Cutting a C₁₃H₉ radical with one pentagon, one hexagon and one heptagon into fragments: lower bounds in the Hubbard model

The molecule is C₁₃H₉, with the SMILES [CH]1C=CC=C2C=Cc3cccc1c32. Its 13 carbons, numbered in that order, have one π orbital each, and the 15 bonds are 1–2–…–13, 1–12, 5–13 and 8–13. The Hamiltonian is H = −t Σ hᵢⱼ + U Σ nᵢ↑nᵢ↓, where hᵢⱼ = Σσ (c†ᵢσ cⱼσ + h.c.) hops along a bond. Here t = 1 and U = 8, so energies are in units of t.

We bound E₀, the lowest energy of this finite lattice model with 13 π electrons, using interacting pieces of at most seven atoms.

Bounds are rounded outwards (lower ones down, upper ones up). Gaps and percentages come from the printed numbers.

From above, the best determinant found gives −3.449 and a matrix-product state of bond dimension 200 gives E₀ ≤ −4.583, with a hopping energy of −8.74. For a lower bound, put xᵢ = nᵢ − 1 and qᵢ = xᵢ²/2. Since Σxᵢ = 0, the on-site terms equal 8Σqᵢ, and any multiple μΣxᵢ can be subtracted. If H is cut into pieces, E₀ is at least the sum of their lowest eigenvalues, each taken over all electron numbers N and spins S (Anderson's bound).

Start with the stars (an atom and its neighbours). Each term is shared equally among those of the 13 pieces that contain it. Here μ = 0. Like pieces share a row.

piece | how many | N, S | energy ≥
−(1/2)(h₁₂ + h₂₃) + (8/3)(q₁ + q₂ + q₃) | 3 | 3, 1/2 | −0.499
−(1/2)(h₁₂ + h₁,₁₂) + (8/3)(q₁ + q₂) + 2q₁₂ | 6 | 3, 1/2 | −0.529
−(1/2)(h₁,₁₂ + h₁₁,₁₂ + h₁₂,₁₃) + (8/3)(q₁ + q₁₁) + 2(q₁₂ + q₁₃) | 3 | 4, 1 | −0.755
−(1/2)(h₅,₁₃ + h₈,₁₃ + h₁₂,₁₃) + 2(q₅ + q₈ + q₁₂ + q₁₃) | 1 | 4, 1 | −0.814

So E₀ ≥ −3×0.499 − 6×0.529 − 3×0.755 − 0.814 = −7.750. The pieces' ground states disagree: ⟨h₁,₁₂⟩ is 0.80 in {1, 11, 12, 13} but 1.03 in {1, 2, 12} (the trial state has 0.46), and ⟨q₁₃⟩ is 0.052 in {1, 11, 12, 13} but 0.121 in {5, 8, 12, 13} (the trial state has 0.046). Moving a little of a term to the piece where it contributes the higher energy raises the sum.

The next table tunes the shares, then adds a free-electron piece that spans the whole graph (its minimum is −Σ|one-electron levels|), and then lets overlapping pieces trade terms Sᵢ·Sⱼ, xᵢxⱼ and longer hops that cancel in the sum. Each entry has its own tuned μ.

pieces | how many | atoms in each | equal | tuned | free piece | trades | gap/hopping energy | seconds
bonds | 15 | 2 | −13.81 | −13.70 | −12.20 | −12.20 | 87% | 1.4
stars | 13 | 3–4 | −7.75 | −6.10 | −6.10 | −6.03 | 17% | 3.3
connected triples | 21 | 3 | −8.52 | −7.12 | −7.12 | −7.10 | 29% | 5.2
pentagons, hexagons and heptagons | 3 | 5–7 | −5.74 | −5.71 | −5.71 | −5.68 | 13% | 34
connected sets of four | 34 | 4 | −8.29 | −5.79 | −5.79 | −5.50 | 10% | 40
bonds with all their neighbours | 15 | 4–6 | −7.33 | −5.54 | −5.54 | −5.25 | 7.6% | 34

For the bonds with all their neighbours, the three steps remove 65%, 0% and 11% of the equal shares' gap. The connected sets of four end above the pentagons, hexagons and heptagons, although the latter have up to seven atoms.

Here is a whole certificate on the pentagons, hexagons and heptagons, with the shares from the column “tuned” rounded. Here μ = 0. A piece's slack is its mean in the trial state less its bound.

piece | copies | N, S | energy ≥ | slack
−(h₁₂ + h₁,₁₂ + h₂₃ + h₃₄ + h₄₅) − 0.5h₅,₁₃ − 0.6h₁₂,₁₃ + 8(q₁ + q₂ + q₃ + q₄) + 3.8q₅ + 4.4q₁₂ + 2.5q₁₃ + 0.1x₁₃ | 1 | 7, 1/2 | −2.257 | 0.399
−(h₅₆ + h₆₇ + h₇₈) − 0.5h₅,₁₃ − 0.6h₈,₁₃ + 4.2q₅ + 8(q₆ + q₇) + 4.7q₈ + 2.3q₁₃ − 0.2x₁₃ | 1 | 5, 1/2 | −1.559 | 0.441
−(h₈₉ + h₉,₁₀ + h₁₀,₁₁ + h₁₁,₁₂) − 0.4(h₈,₁₃ + h₁₂,₁₃) + 3.3q₈ + 8(q₉ + q₁₀ + q₁₁) + 3.6q₁₂ + 3.2q₁₃ + 0.1x₁₃ | 1 | 6, 0 | −1.896 | 0.289

So E₀ ≥ −2.257 − 1.559 − 1.896 = −5.712. The slacks add up to 1.129, which is this certificate's gap, and 39% of that lies in the piece on {5, 6, 7, 8, 13}. The best entry in the table of all the cuts gives −5.25 ≤ E₀ ≤ −4.583.